Dicke model of 4 + 2 qubits with a diamagnetic term and a direct dipole coupling

Qubits with Pauli matrices X, Y, Z form groups of N = 4 and 2, and Σₛ sums over group s. They couple to an untruncated mode through q = a + a† and yₛ = ΣₛXᵢ/√Nₛ. In units of a's quantum,
H = a†a + 0.125Σ₁Zᵢ + 0.75Σ₂Zᵢ + 0.1q² + 0.3qy₁ + 0.6qy₂ + 0.25y₁².
Enclose the ground energy E over all spin sectors, and ⟨q²⟩.

Bounds and percentage ranges are rounded outwards (lower ends down, upper ends up), and product states' energies are rounded up. Gaps and percentage errors come from the printed numbers.

With |A|² = A†A, a†a = |a − a†|²/4 + q²/4 − 1/2, so the commuting coordinates x = (q, y₁, y₂) have the potential xᵀKx/4, with K = [1.4, 0.6, 1.2; 0.6, 1, 0; 1.2, 0, 0]. The qubits' splittings are Δ = 0.25, 1.5. If each group were an oscillator (Holstein–Primakoff), the squared frequencies would be the eigenvalues of diag(1, 0.25, 1.5)(K + diag(0, 0.25, 1.5)), so z³ − 3.9625z² + 2.040625z − 0.106875 = 0 and z ≈ 0.0590, 0.538, 3.37. The unrounded roots estimate E as (Σ√z − 2.75)/2 − 2 ≈ −1.970. A product state with ⟨X⟩ = 0, 0, and each mode in its best Gaussian state, gives E ≤ −1.658. Ritz's method on 465 permutation-symmetric states about it gives E ≤ −1.925, a gain of C ≈ 0.267.

From below, subtract |A|²/4 for one operator A on each mode and each qubit, as if the ground state were a Gaussian in x.
For a: A = (a − a†) + 1.02q + 0.47y₁ + 0.52y₂. Its commutator leaves (1.02 − 1)/2 = 0.01.
For a qubit of group 1: A = −icY + 0.39(X − y₁/√4) + (0.2q + 0.94y₁ − 0.06y₂)/√4. Its own X has the weight 0.39 + (0.94 − 0.39)/4 = 0.5275, so c = 0.25/0.5275 ≈ 0.47393 makes the commutator supply 0.125Z. In the sum over the group, Σ(X − y/√N)² = N − y² and its cross terms cancel, so the group costs 4(c² + 0.39²)/4 ≤ 0.377.
For a qubit of group 2: A = −icY + 1.34(X − y₂/√2) + (0.55q − 0.15y₁ + 1.23y₂)/√2. Its own X has the weight 1.34 + (1.23 − 1.34)/2 = 1.285, so c = 1.5/1.285 ≈ 1.1673, and the cost is 2(c² + 1.34²)/4 ≤ 1.58.
Let W's rows be the linear forms in x that end each A. What is left of K is
K + diag(0, 0.39², 1.34²) − WᵀW = [0.0171, 0.0151, 0.0051; 0.0151, 0.0251, −0.0035; 0.0051, −0.0035, 0.0087].
That is positive semidefinite, with the nonzero pivots 0.017, 0.012, 0.0017, so E ≥ 0.01 − 0.377 − 1.58 = −1.947.

With more digits, and with parts of W left out:
restriction | lower bound | gap/C | time
no x in the mode's A (adiabatic) | −2.348 | 1.6 | 20 ms
W diagonal | −2.764 | 3.1 | 10 ms
no q in the qubits' A | −2.087 | 0.61 | 20 ms
no y in the mode's A | −2.105 | 0.67 | 20 ms
no restriction | −1.939 | 0.052 | 10 ms
The oscillator estimate is too low by 11% to 17% of C.

Re-optimized squares give H + 0.05q² ≥ −1.87 and H − 0.05q² ≥ −2.027. Subtracting E ≤ −1.925 and dividing shows 1.1 ≤ ⟨q²⟩ ≤ 2.04 in the ground state, where a's vacuum has 1.

With one thing changed, and C taken afresh in each row:
change | product state's ⟨X⟩ | its energy | oscillator estimate | E | gap/C
mode–qubit couplings × 0.25 | 0, 0 | −1.6583 | −1.7623 | [−1.7640, −1.7598] | 0.041
× 0.5 | 0, 0 | −1.6583 | −1.7896 | [−1.7907, −1.7864] | 0.034
× 0.75 | 0, 0 | −1.6583 | −1.8444 | [−1.8419, −1.8366] | 0.030
× 1.5 | 0.923, 0.925 | −2.661 | unstable | [−2.834, −2.710] | 2.5
× 2 | 0.989, 0.977 | −5.099 | unstable | [−5.183, −5.109] | 7.4
each N × 4 | 0, 0 | −7.6583 | −7.9695 | [−7.9578, −7.9503] | 0.026
each N × 20 | 0, 0 | −39.6583 | −39.9695 | [−39.9667, −39.9641] | 0.0085